Lower bounds from smaller clusters, for charges (−1, +4, −1, −2) of masses (10, 1.5, 1, 1)

Four point charges move in continuous three-dimensional space, with H = Σ pᵢ²/2mᵢ + Σᵢ<ⱼ qᵢqⱼ/rᵢⱼ and ħ = 1. Particles 1 to 4 have charges −1, +4, −1, −2 and masses 10, 1.5, 1, 1. E is the bottom of the spectrum, at zero total momentum. Labels such as 12 name groups of particles. Bound E by splitting H.

Bounds are rounded outwards (lower ones down, upper ones up), with each ν in the sums over pairs rounded down. Gaps, and percentages of them, come from the printed numbers.

If H is split into pieces, E is at least the sum of their ground energies. An attraction −g/r with kinetic energy νk²/2, where the momentum k is conjugate to the separation, has the ground energy −g²/(2ν). An isolated pair has ν = 1/mᵢ + 1/mⱼ:
attracting pairs | g | ν | energy alone
12 | 4 | 23/30 | −10.43
23 | 4 | 5/3 | −4.8
24 | 8 | 5/3 | −19.2

Drop the repulsions (13, 14, 34) and divide each particle's kinetic energy equally among its attractions. Rounded down, the pairs get ν₁₂ = 0.3222; ν₂₃ = ν₂₄ = 11/9, so E ≥ −½[16/0.3222 + 16/(11/9) + 64/(11/9)] ≥ −57.557. Better, particle 2 gives 0.73 to 12 and 0.27 to 24. Then ν₁₂ = 0.5866; ν₂₃ = 1; ν₂₄ = 1.18, and E ≥ −½[16/0.5866 + 16/1 + 64/1.18] ≥ −48.757.

At zero total momentum p₁ can be eliminated, and any combination Σcₙpₙ with cⱼ − cᵢ = 1 (and c₁ = 0) is conjugate to the separation of i and j. A semidefinite program picks
k₁₂ = p₂ + 0.402p₃ + 0.612p₄, ν₁₂ = 0.637
k₂₃ = −0.136p₂ + 0.864p₃ − 0.048p₄, ν₂₃ = 1.334
k₂₄ = −0.259p₂ − 0.001p₃ + 0.741p₄, ν₂₄ = 1.559
To three decimals, Σνk² is 0.766p₂² + 1.099p₃² + 1.098p₄² + 0.199p₂·p₃ + 0.199p₂·p₄ + 0.2p₃·p₄, and twice the kinetic energy is 0.767p₂² + 1.1p₃² + 1.1p₄² + 0.2p₂·p₃ + 0.2p₂·p₄ + 0.2p₃·p₄. Unrounded, the latter minus the former is positive semidefinite. So E ≥ −½[16/0.637 + 16/1.334 + 64/1.559] ≥ −39.082.

A triple can also keep part of a repulsion. Each takes a positive part of the kinetic form, which fixes its three ν (rounded here, with their shares of the isolated values; the rest of each is spent in triples that lack that pair). Its energy is at least inf (hφ)/φ for its Hamiltonian h and any φ > 0 (Barta). Here log φ is a polynomial of 255 terms in compactified distances, and Bernstein expansions verify the infimum. With optimized shares:
123: potential −0.64/r₁₂ − 1.36/r₂₃ + 1/r₁₃, with ν₁₂ = 0.1246 (16%), ν₂₃ = 0.5135 (31%), ν₁₃ = 0.2544 (23%). Its pair 23 alone would have −1.801, and the triple is above −1.9125.
124: potential −3.36/r₁₂ − 5.92/r₂₄ + 2/r₁₄, with ν₁₂ = 0.6249 (82%), ν₂₄ = 1.2195 (73%), ν₁₄ = 0.7286 (66%). Its pair 24 alone would have −14.37, and the triple is above −18.4541.
234: potential −2.64/r₂₃ − 2.08/r₂₄ + 2/r₃₄, with ν₂₃ = 0.9079 (54%), ν₂₄ = 0.4417 (27%), ν₃₄ = 0.8376 (42%). Its pair 24 alone would have −4.897, and the triple is above −5.3265.
So E ≥ −1.9125 − 18.4541 − 5.3265 ≥ −25.694.

From above, 200 correlated Gaussians give E ≤ −25.386, in ball arithmetic. Relative to that energy:
pieces | E ≥ | gap | seconds
pairs, equal shares | −57.557 | 127% | –
pairs, tuned shares | −48.757 | 92% | –
pairs, mixed momenta | −39.082 | 54% | 0.04
triples | −25.694 | 1.2% | 110
Thus −25.694 ≤ E ≤ −25.386, from the row for triples. Triples close 98% of the gap that pairs leave.

The rest is uncertified. The triples' own trial energies add up to −25.613, so up to about 26% of their gap comes from bounding them, and the rest from the splitting. With the repulsions dropped, the best triples would give about −38.5. In the Gaussian state the repulsion is 1.10 (13), 6.22 (14) and 2.08 (34), or 69% of the pairs' gap of 13.696. Each triple's mean in that state exceeds its bound. The last column is the loss, relative to |E|, of the best splitting without that triple and its copies.
triple | mean | excess, over all copies | loss without it
123 | −1.8312 | 0.0813 | 6.2%
124 | −18.3538 | 0.1003 | 29%
234 | −5.2015 | 0.1250 | 12%

The relaxations' optimal ⟨1/r⟩, beside the Gaussian state's:
pairs | coupling | pairs' optimum | triples' optimum | Gaussians
12 | −4 | 6.28 | 4.9 | 4.94
13 | +1 | dropped | 1.2 | 1.10
14 | +2 | dropped | 3.0 | 3.11
23 | −4 | 3.00 | 1.4 | 1.15
24 | −8 | 5.13 | 4.4 | 4.48
34 | +2 | dropped | 1.1 | 1.04